First hole band in a continuum model of alternately twisted trilayer WS₂ at 2.5°, with a 40 meV bias

Take a moiré period of 7.3 nm and a mass of 0.4 mₑ, rounded so that a wave p = (h, j), in reciprocal vectors 60° apart, costs 94|p|² = 94(h² + hj + j²) meV. Summing over g = (1, 0), (−1, 1), (0, −1), and with illustrative couplings, one valley's holes see −30 Σ cos(g·r + 90°) + 20 in layer 1, −60 Σ cos(g·r − 90°) in layer 2 and −30 Σ cos(g·r + 90°) − 20 in layer 3. Tunnelling out of layer 2 multiplies by −24 Σ exp(iq·r), over q = (−1/3, −1/3), (2/3, −1/3), (−1/3, 2/3). Bloch vector k has p = k + G + K in layers 1 and 3 and k + G − K in layer 2, with K = (1/3, 1/3). G is any reciprocal vector. With bands E₁(k) ≤ E₂(k) ≤ …, bound the first one's width W and the gap Δ = min E₂ − max E₁, and test whether the band is topological.

Bounds not marked as approximate are rounded outwards (lower ones down, upper ones up), scaled squared distances up and margins down. Percentages and bounds on W and Δ come from the printed numbers.

The potential is at least −155.9 and the tunnelling at most 101.9 in norm, so H ≥ 94|p|² − 257.8. Using that on the waves beyond a cutoff, in the Schur complement, gives a lower matrix to set against Ritz's. At Γ and ±K, combine each wave with its turns by 120°, which takes (1, 0) to (−1, 1), and by 240°, weighted by 1, ωᵐ and ω²ᵐ, with ω = exp(2πi/3). H conserves this rotation index m, and the waves with |p|² ≤ 1/3 give these small matrices:

k | m | layer: diagonal entry | size of coupling | lowest level ≤ | with more waves
Γ | 0 | 1: 94/3 + 20 − 30 cos 90° = 154/3; 2: 94/3 − 60 cos 90° = 94/3; 3: 94/3 − 20 − 30 cos 90° = 34/3 | 48, 48 | −39.4 | [−48.7, −48.6]
Γ | 1 | 1: 94/3 + 20 − 30 cos 210° ≈ 77.314; 2: 94/3 − 60 cos 210° ≈ 83.295; 3: 94/3 − 20 − 30 cos 210° ≈ 37.314 | 24, 24 | 25.2 | [−12.2, −12.1]
Γ | 2 | 1: 94/3 + 20 − 30 cos 330° ≈ 25.35; 2: 94/3 − 60 cos 330° ≈ −20.63; 3: 94/3 − 20 − 30 cos 330° ≈ −14.65 | 24, 24 | −46.6 | [−58.7, −58.6]
K | 0 | 1: 94/3 + 20 − 30 cos 90° = 154/3; 2: 0; 3: 94/3 − 20 − 30 cos 90° = 34/3 | 24√3, 24√3 | −47.1 | [−70.8, −70.7]
K | 1 | 1: 94/3 + 20 − 30 cos 330° ≈ 25.35; 3: 94/3 − 20 − 30 cos 330° ≈ −14.65 | 0 | −14.6 | [−29.8, −29.7]
K | 2 | 1: 94/3 + 20 − 30 cos 210° ≈ 77.31; 3: 94/3 − 20 − 30 cos 210° ≈ 37.31 | 0 | 37.4 | [−4.3, −4.2]
−K | 0 | 1: 20; 2: 94/3 − 60 cos 90° = 94/3; 3: −20 | 24√3, 24√3 | −50.2 | [−61.6, −61.5]
−K | 1 | 2: 94/3 − 60 cos 330° ≈ −20.63 | – | −20.6 | [−55.9, −55.8]
−K | 2 | 2: 94/3 − 60 cos 210° ≈ 83.29 | – | 83.3 | [2.8, 2.9]

In the whole zone |k| ≤ 1/√3, and one lower matrix serves for all levels below −28 if the omitted waves lie higher:

waves | omitted waves at least | upper − lower for E₁ and E₂ at the corners
36 | 94(√(13/3) − 1/√3)² − 257.8 ≈ −45 | no bound
63 | 94(√(19/3) − 1/√3)² − 257.8 ≈ 96 | up to about 0.99
108 | 94(√(31/3) − 1/√3)² − 257.8 ≈ 396 | up to about 0.0068

The rotations and a mirror with complex conjugation leave 1/6 of the zone, a triangle with corners Γ = (0, 0), K′ = (2/3, −1/3) and K = (1/3, 1/3) (K′ is equivalent to −K). Cut it into cells, and let μ ≤ E₁ be the lower matrix's least eigenvalue. For any point c, μ − 94|k − c|² is concave in k, so its least value at the corners bounds the whole cell. With rounded entries, four triangles give E₁ ≥ −73.4:

corners | μ there | c | 94 × squared distance to c | least difference
Γ, (1/3, −1/6), (1/6, 1/6) | −58.7, −62.8, −66.6 | (0.21, 0.08) | 6.4, 4.3, 0.6 | −67.2
(1/6, 1/6), (1/3, −1/6), K | −66.6, −62.8, −70.8 | (0.33, 0.17) | 2.6, 10.6, 2.6 | −73.4
(1/3, −1/6), (1/2, 0), K | −62.8, −67.2, −70.8 | (0.33, 0.17) | 10.6, 2.8, 2.6 | −73.4
(1/3, −1/6), K′, (1/2, 0) | −62.8, −61.6, −67.2 | (0.47, −0.05) | 4.6, 6.0, 0.5 | −67.7

From above, freeze each cell's lowest state at its centre. Its energy is convex in k, so the corners prove E₁ ≤ −54.7:

corners | frozen state's energy there
Γ, (1/6, −1/12), (1/6, 1/6) | −55.6, −58.9, −63.2
(1/6, −1/12), (1/3, −1/6), (1/6, 1/6) | −59.2, −60.7, −62.9
(1/6, 1/6), (1/3, −1/6), K | −66.0, −55.9, −67.6
(1/3, −1/6), K′, K | −58.7, −54.7, −62.7

E₂ is bounded from below like E₁, after adding to the lower matrix a large multiple of the projector on the centre's lowest state, which has rank one. Conversely, E₁ ≤ −70.788 at K, E₁ ≥ −58.618 at Γ and E₂ ≤ −55.829 at −K, so Δ ≤ 2.789 and W ≥ 12.170. The slack is the distance to that, as a share of it. Now bisect the worst cell repeatedly, each half keeping its parent's bound if that is better. Here the corner values and distances aren't rounded.

triangles, at most | min E₁ ≥ | max E₁ ≤ | min E₂ ≥ | W ≤ | slack | time
4 | −73.4 | −54.7 | −57.5 | 18.7 | 54% | 0.3 s
16 | −70.811 | −58.545 | −55.833 | 12.266 | 0.79% | 1.3 s
64 | −70.811 | −58.616 | −55.833 | 12.195 | 0.21% | 2.1 s

So 12.170 ≤ W ≤ 12.195 and 2.783 ≤ Δ ≤ 2.789 meV. The band is isolated, with Δ/W ≥ 0.22, and has m = 2, 0 and 0 at Γ, K and −K. Up to sign, their sum is the Chern number modulo 3, so it isn't zero.

As the phase varies from its 90°, these are the lowest state's m and the least margin by which it lies below the next:

phase | Γ | K | −K
10° | 0, by 96 | 0, by 103 | 0, by 105
40° | 0, by 74 | 0, by 87 | 0, by 87
70° | 0, by 28 | 0, by 55 | 0, by 39
100° | 2, by 26 | 0, by 39 | 1, by 5.7
130° | 2, by 39 | 0, by 38 | 1, by 16
160° | 2, by 26 | 0, by 30 | 0, by 0.55

So bands 1 and 2 touch at Γ and −K between 70 and 100°, and at −K between 130 and 160°.